Handy–Bessis bounds for the potential 0.5/r + 0.25r² (five dimensions, ℓ = 2)

A particle in five dimensions has H = ½p² + V(r), with V = 0.5/r + 0.25r² and ħ = m = 1. Its angular momentum is ℓ = 2. Bound the lowest level of this sector, E₀.

Bounds, including derived ones, are rounded outwards (lower ones down, upper ones up). Widths and widening factors come from the printed numbers, and keep two significant digits.

The reduced radial function u obeys −0.5u″ + Uu = Eu, with U = 6r⁻² + 0.5r⁻¹ + 0.25r², and vanishes at the origin like r⁴. The lowest state has no node, so μₜ = ∫rᵗ Gu dr, with G = r⁴, are the moments of a positive measure. For a test function Gh, (H − E)Gh = GR with
  R = −0.5h″ − 4r⁻¹h′ + (0.25r² + 0.5r⁻¹ − E)h.
At E = E₀, ∫GRu dr = 0. Taking h = rᵗ gives
  0.25μₜ₊₂ − Eμₜ + 0.5μₜ₋₁ − 0.5t(t + 7)μₜ₋₂ = 0
With μ₀ = 1, in terms of E, μ₁ and μ₋₁,
  μ₂ = 4E − 2μ₋₁
  μ₃ = −2 + 4Eμ₁ + 16μ₋₁
  μ₄ = 36 + 16E² − 2μ₁ − 8Eμ₋₁
  μ₅ = −16E + 60μ₁ + 16E²μ₁ + 4μ₋₁ + 64Eμ₋₁

Their Hankel matrix must be positive, also when weighted by r⁻¹. For instance,
  μ₂ − μ₁² = 4E − 2μ₋₁ − μ₁² ≥ 0
  μ₁μ₃ − μ₂² = −16E² − 2μ₁ + 16Eμ₋₁ + 4Eμ₁² + 16μ₁μ₋₁ − 4μ₋₁² ≥ 0
Where that fails, some h has R > 0, which the integral above forbids at E₀. At E = 3.23,
  h = r⁴ − 19r³ + 136r² − 435r + 526
  h′ = 4r³ − 57r² + 272r − 435
  h″ = 12r² − 114r + 272
  R = 0.25r⁶ − 4.75r⁵ + 30.77r⁴ − 46.88r³ − 339.28r² + 1758.05r − 3140.48 + 2003r⁻¹
R is positive for r > 0, with minimum 0.64 at r ≈ 3.81. As h > 0 too, the local energy E + R/h exceeds E, and E₀ > 3.23 (Barta).
At E = 3.55,
  h = r⁶ − 23r⁵ + 210r⁴ − 940r³ + 1980r² − 1165r − 1163
  h′ = 6r⁵ − 115r⁴ + 840r³ − 2820r² + 3960r − 1165
  h″ = 30r⁴ − 460r³ + 2520r² − 5640r + 3960
  R = 0.25r⁸ − 5.75r⁷ + 48.95r⁶ − 152.85r⁵ − 301r⁴ + 3840.75r³ − 12409.75r² + 19225.75r − 14273.85 + 4078.5r⁻¹
R is positive for r > 0, with minimum 1.3 at r ≈ 2.94. Here h changes sign at r ≈ 3.95. Kept only where h < 0, so that hR < 0, the test function is a trial state of energy below E, so E₀ < 3.55.
The table has the best bounds found as more moments are used, each with an exactly checked h. Diagonalization guides the search for E. The interval's width is relative to the first excitation energy in this sector, E₁ − E₀ ≈ 1.40.

moments up to | matrix size | E₀ | width | seconds
r² | 2 | ≥ 0.74 | — | 0.02
r⁴ | 3 | ≥ 2.66 | — | 0.02
r⁶ | 4 | [3.28, 5.39] | 1.5 | 0.03
r⁸ | 5 | [3.29, 3.51] | 0.16 | 0.03
r¹⁰ | 6 | [3.363, 3.411] | 0.034 | 0.03
r¹² | 7 | [3.3950, 3.406] | 0.0079 | 0.04
r¹⁴ | 8 | [3.3955, 3.3978] | 0.0016 | 0.05
r¹⁶ | 9 | [3.39656, 3.39690] | 2.4×10⁻⁴ | 0.06
r²⁰ | 11 | [3.396790, 3.396805] | 1.1×10⁻⁵ | 0.1
r²⁴ | 13 | [3.39679873, 3.39679913] | 2.9×10⁻⁷ | 0.1

With moments up to r¹⁰: leaving out the matrix weighted by r⁻¹ widens the interval to [1.92, 6.99], by a factor of 110. Any positive factor may multiply both the measure and the test function, which changes the recursion. With moments up to r¹⁰, and factors scaled to the diagonalized state's size:

factor | E₀ | width
exp(−0.7r) | [3.3924, 3.408] | 0.011
exp(−2r) | [3.3957, 3.4009] | 0.0037
exp(−5r) | [3.3918, 3.48] | 0.063
exp(−0.14r²) | [3.39655, 3.3981] | 0.0011
exp(−0.4r²) | ≤ 3.3967999 | —
exp(−r²) | ≤ 3.56 | —

With the factor exp(−0.14r²),
  R = −0.5h″ + (0.28r − 4r⁻¹)h′ + (0.2108r² + 1.26 + 0.5r⁻¹ − E)h
  0.2108μₜ₊₂ + [0.14(2t + 9) − E]μₜ + 0.5μₜ₋₁ − 0.5t(t + 7)μₜ₋₂ = 0
At E = 3.38,
  h = r⁶ − 10r⁵ − 20r⁴ + 560r³ − 2000r² + 566r + 5377
  h′ = 6r⁵ − 50r⁴ − 80r³ + 1680r² − 4000r + 566
  h″ = 30r⁴ − 200r³ − 240r² + 3360r − 4000
  R = 0.2108r⁸ − 2.108r⁷ − 4.656r⁶ + 125.748r⁵ − 445.6r⁴ − 307.4872r³ + 4973.4716r² − 10441.44r + 6883.76 + 424.5r⁻¹
R is positive for r > 0, with minimum 1.3 at r ≈ 3.19. Also h > 0, so E₀ > 3.38.
At E = 3.405,
  h = r⁶ − 30r⁵ + 360r⁴ − 2128r³ + 6080r² − 6006r − 2820
  h′ = 6r⁵ − 150r⁴ + 1440r³ − 6384r² + 12160r − 6006
  h″ = 30r⁴ − 600r³ + 4320r² − 12768r + 12160
  R = 0.2108r⁸ − 6.324r⁷ + 75.423r⁶ − 425.7324r⁵ + 858.664r⁴ + 2590.9752r³ − 19215.256r² + 46161.19r − 51674.1 + 22614r⁻¹
R is positive for r > 0, with minimum 0.31 at r ≈ 2.85. Here h changes sign at r ≈ 4.87, so E₀ < 3.405.

moments up to | E₀ with this factor | width | seconds
r² | ≥ 1.96 | — | 0.01
r⁴ | [3.30, 4.87] | 1.1 | 0.03
r⁶ | [3.32, 3.446] | 0.090 | 0.03
r⁸ | [3.386, 3.403] | 0.012 | 0.03
r¹⁰ | [3.39655, 3.3981] | 0.0011 | 0.04
r¹² | [3.39661, 3.396824] | 1.5×10⁻⁴ | 0.05
r¹⁴ | [3.396791, 3.396815] | 1.7×10⁻⁵ | 0.05
r¹⁶ | [3.3967979, 3.3967998] | 1.4×10⁻⁶ | 0.07
r²⁰ | [3.39679878, 3.39679881] | 2.1×10⁻⁸ | 0.1

Perturbation theory about the Coulomb potential −8/r, whose lowest state is r⁴ exp(−2r), multiplies that state by 1 + h₁ + h₂ + …, with
  h₁ = (204r − 15r² − 4r³)/96
  h₂ = (380385r² − 62580r³ − 12630r⁴ + 1344r⁵ + 160r⁶)/184320
Its partial sums, of the terms as rounded, compare with the best bounds on E₀ as follows.

order | energy term | sum | (sum − nearer bound)/(E₁ − E₀)
0 and 1 | 117/32 ≈ 3.656 | 3.656 | 0.19
2 | −2093/4096 ≈ −0.511 | 3.145 | −0.18
3 | ≈ 0.524 | 3.669 | 0.19
4 | ≈ −0.785 | 2.884 | −0.37
5 | ≈ 2.988 | 5.872 | 1.8
6 | ≈ −20.859 | −14.987 | −13

Let E* be the lowest level for ℓ = 3. With test functions r⁵ exp(−0.14r²) h,
  R = −0.5h″ + (0.28r − 5r⁻¹)h′ + (0.2108r² + 1.54 + 0.5r⁻¹ − E)h
  0.2108μₜ₊₂ + [0.14(2t + 11) − E]μₜ + 0.5μₜ₋₁ − 0.5t(t + 9)μₜ₋₂ = 0
  μ₂ = (−3850 + 2500E − 1250μ₋₁)/527
  μ₃ = (−1250 − 4550μ₁ + 2500Eμ₁ + 12500μ₋₁)/527
  μ₄ = (34705000 − 22750000E + 6250000E² − 658750μ₁ + 6562500μ₋₁ − 3125000Eμ₋₁)/277729
At E = 4,
  h = r⁴ − 30r³ + 340r² − 1620r + 2770
  h′ = 4r³ − 90r² + 680r − 1620
  h″ = 12r² − 180r + 680
  R = 0.2108r⁶ − 6.324r⁵ + 70.332r⁴ − 292.396r³ − 103.084r² + 4241.6r − 11364.2 + 9485r⁻¹
R is positive for r > 0, with minimum 1.8 at r ≈ 2.45. Also h > 0, so E* > 4.
At E = 4.086,
  h = r⁶ − 28r⁵ + 315r⁴ − 1772r³ + 4920r² − 4984r − 1595
  h′ = 6r⁵ − 140r⁴ + 1260r³ − 5316r² + 9840r − 4984
  h″ = 30r⁴ − 560r³ + 3780r² − 10632r + 9840
  R = 0.2108r⁸ − 5.9024r⁷ + 65.536r⁶ − 340.9496r⁵ + 528.946r⁴ + 3109.9048r³ − 19183.346r² + 45649.744r − 52551.13 + 24122.5r⁻¹
R is positive for r > 0, with minimum 0.32 at r ≈ 3.06. Here h changes sign at r ≈ 5.26, so E* < 4.086.
Moments up to r²⁰ put E* in [4.08056110, 4.08056113], and E* − E₀ in [0.68376229, 0.68376235].